Binary alloy on the square lattice, with V₁, V₃ and W

The infinite square lattice consists of the integer points (x, y), with metric R² = x² + y². Each site has an occupation n = 0 or 1, and H = Σ V nᵢnⱼ + Σ W nᵢnⱼnₖ, counting each pair once, with couplings labelled by symmetry class. A solute atom has n = 1, and a host atom n = 0. W acts on every image of the straight row (0,0), (1,0), (2,0) (2 per site).

class | R² | example | pairs per site
1 | 1 | (0,0) to (1,0) | 2
3 | 4 | (0,0) to (2,0) | 2

Bound the least energy per site E₀ at each concentration θ from 0 to 1, for (V₁, V₃, W) = (8, 2, 1), (8, 7, −3), (4, 2, 1), (20, −3, 6), (10, 1, −1), (10, −9, −1) and (−6, 3, 1).

With spatial averages θ = ⟨n⟩, P = ⟨nᵢnⱼ⟩ and T = ⟨nᵢnⱼnₖ⟩, the energy per site is E = 2V₁P₁ + 2V₃P₃ + 2WT. An inequality that holds in every state of a small cluster can be averaged over all the cluster's symmetry images. That makes it a linear constraint on these moments in any configuration, periodic or not. Below, a, b, c, … are the values on a cluster's sites, in order, and brackets give the classes of their pairs. Coexisting domains of two structures attain the chord between their points (θ, E). Kanamori's method proves a chord to be E₀ by writing E minus the chord as a sum of nonnegative terms.

For (8, 2, 1), E = 16P₁ + 4P₃ + 2T. A search of periodic cells suggests these structures, with moments (θ, P₁, P₃, T):
I: the pure host; (0, 0, 0, 0); E = 0
II: solute atoms only where x − y ≡ 0 mod 3 (3-site cell); (1/3, 0, 0, 0); E = 0
III: solute atoms only where x + y ≡ 0 mod 2 (2-site √2×√2 cell); (1/2, 0, 1/2, 0); E = 2
IV: host atoms only where x − y ≡ 0 mod 3 (3-site cell); (2/3, 1/3, 1/3, 0); E = 20/3
V: the pure solute; (1, 1, 1, 1); E = 22

Chord I–II is exact, as E = 16P₁ + 4P₃ + 2T ≥ 0.
On the straight row a (0,0), b (1,0), c (2,0) [ab, bc in class 1; ac in 3], the integer N = a+b+c has ⟨N⟩ = 3θ and ⟨N²⟩ = 3θ + 4P₁ + 2P₃, so (N−1)(N−2) ≥ 0 gives L₁ = 1 − 3θ + 2P₁ + P₃ ≥ 0.
Chord II–III is exact, as E − (12θ − 4) = 4L₁ + 8P₁ + 2T ≥ 0.
On (0,0), (1,0) [in class 1], L₂ = ⟨(1−a)(1−b)⟩ = 1 − 2θ + P₁ ≥ 0.
Chord III–IV is exact, as E − (28θ − 12) = 4L₁ + 8L₂ + 2T ≥ 0.
On (0,0), (2,0) [in class 3], L₃ = ⟨(1−a)(1−b)⟩ = 1 − 2θ + P₃ ≥ 0.
On the straight row a (0,0), b (1,0), c (2,0) [ab, bc in 1; ac in 3; abc in T], ⟨a(1−b)(1−c) + c(1−a)(1−b)⟩ = 2θ − 2P₁ − 2P₃ + 2T, so L₄ = θ − P₁ − P₃ + T ≥ 0.
Chord IV–V is exact, as E − (46θ − 24) = 18L₂ + 6L₃ + 2L₄ ≥ 0.

The formation energies E − 22θ are −22/3 (II), −9 (III) and −8 (IV). A linear program at fixed θ also bounds E₀, starting from the range that the one-site moment leaves each term alone (Fréchet's inequalities). The table gives its bound at the θ of II, III and IV as larger clusters are admitted, and the worst gap there, relative to the 13/4 by which III beats a random arrangement with the same θ, which has E = 21/4.

θ | 1/3 | 1/2 | 2/3 | gap
each term alone (Fréchet) | 0 | 0 | 20/3 | 62%
plus L on ≤ 3 sites | 0 | 2 | 20/3 | 0

For (8, 7, −3), E = 16P₁ + 14P₃ − 6T. The candidates are:
I: θ = 0, E = 0
II: θ = 1/3, E = 0
VI: solute atoms only where x − y ≡ 0, 1 mod 4 (4-site cell); (1/2, 1/4, 0, 0); E = 4
IV: θ = 2/3, E = 10
V: θ = 1, E = 24

On (0,0), (1,0), (2,0) [ab, bc in class 1; abc in T], ⟨ab(1−c) + bc(1−a)⟩ = 2P₁ − 2T, so L₅ = P₁ − T ≥ 0.
Chord I–II is exact, as E = 6L₅ + 10P₁ + 14P₃ ≥ 0.
On the sites of L₄, L₆ = ⟨(1−a)(1−b)(1−c)⟩ = 1 − 3θ + 2P₁ + P₃ − T ≥ 0.
Chord II–VI is exact, as E − (24θ − 8) = 2L₁ + 6L₆ + 6P₃ ≥ 0.
Chord VI–IV is exact, as E − (36θ − 14) = 2L₁ + 6L₃ + 6L₆ ≥ 0.
Chord IV–V is exact, as E − (42θ − 18) = 4L₂ + 8L₃ + 6L₆ ≥ 0.
The formation energies E − 24θ are −8 (II), −8 (VI) and −6 (IV).

For (4, 2, 1), E = 8P₁ + 4P₃ + 2T. The candidates are:
I: θ = 0, E = 0
II: θ = 1/3, E = 0
IV: θ = 2/3, E = 4
V: θ = 1, E = 14

Chord I–II is exact, as E = 8P₁ + 4P₃ + 2T ≥ 0.
Chord II–IV is exact, as E − (12θ − 4) = 4L₁ + 2T ≥ 0.
Chord IV–V is exact, as E − (30θ − 16) = 10L₂ + 6L₃ + 2L₄ ≥ 0.
The formation energies E − 14θ are −14/3 (II) and −16/3 (IV).

For (20, −3, 6), E = 40P₁ − 6P₃ + 12T. The candidates are:
I: θ = 0, E = 0
III: θ = 1/2, E = −3
IV: θ = 2/3, E = 34/3
V: θ = 1, E = 46

Chord I–III is exact, as E + 6θ = 6L₄ + 46P₁ + 6T ≥ 0.
Chord III–IV is exact, as E − (86θ − 46) = 46L₂ + 6L₄ + 6T ≥ 0.
Chord IV–V is exact, as E − (104θ − 58) = 52L₂ + 6L₃ + 12L₄ ≥ 0.
The formation energies E − 46θ are −26 (III) and −58/3 (IV).

For (10, 1, −1), E = 20P₁ + 2P₃ − 2T. The candidates are:
I: θ = 0, E = 0
II: θ = 1/3, E = 0
III: θ = 1/2, E = 1
V: θ = 1, E = 20

Chord I–II is exact, as E = 2L₅ + 18P₁ + 2P₃ ≥ 0.
Chord II–III is exact, as E − (6θ − 2) = 2L₁ + 2L₅ + 14P₁ ≥ 0.
Chord III–V is exact, as E − (38θ − 18) = 16L₂ + 2L₆ ≥ 0.
The formation energies E − 20θ are −20/3 (II) and −9 (III).

For (10, −9, −1), E = 20P₁ − 18P₃ − 2T. The candidates are:
I: θ = 0, E = 0
III: θ = 1/2, E = −9
V: θ = 1, E = 0

Chord I–III is exact, as E + 18θ = 18L₄ + 20L₅ + 18P₁ ≥ 0.
Chord III–V is exact, as E − (18θ − 18) = 18L₂ + 18L₄ + 20L₅ ≥ 0.

For (−6, 3, 1), E = −12P₁ + 6P₃ + 2T. The candidates are:
I: θ = 0, E = 0
VI: θ = 1/2, E = −3
V: θ = 1, E = −4

On (0,0), (1,0), (2,0) [ac in class 3; abc in T], L₇ = ⟨ac(1−b)⟩ = P₃ − T ≥ 0.
On the sites of L₅, L₈ = ⟨b(1−a)(1−c)⟩ = θ − 2P₁ + T ≥ 0.
Chord I–VI is exact, as E + 6θ = 4L₇ + 6L₈ + 2P₃ ≥ 0.
Chord VI–V is exact, as E − (−2θ − 2) = 2L₃ + 4L₇ + 6L₈ ≥ 0.
At θ = 1/2 the linear program's bound, with Fréchet's inequalities always kept, drops from −3 to −5 without L₇ and −6 without L₈. No other single L matters there.

The searches whose results were kept took 0.4 s.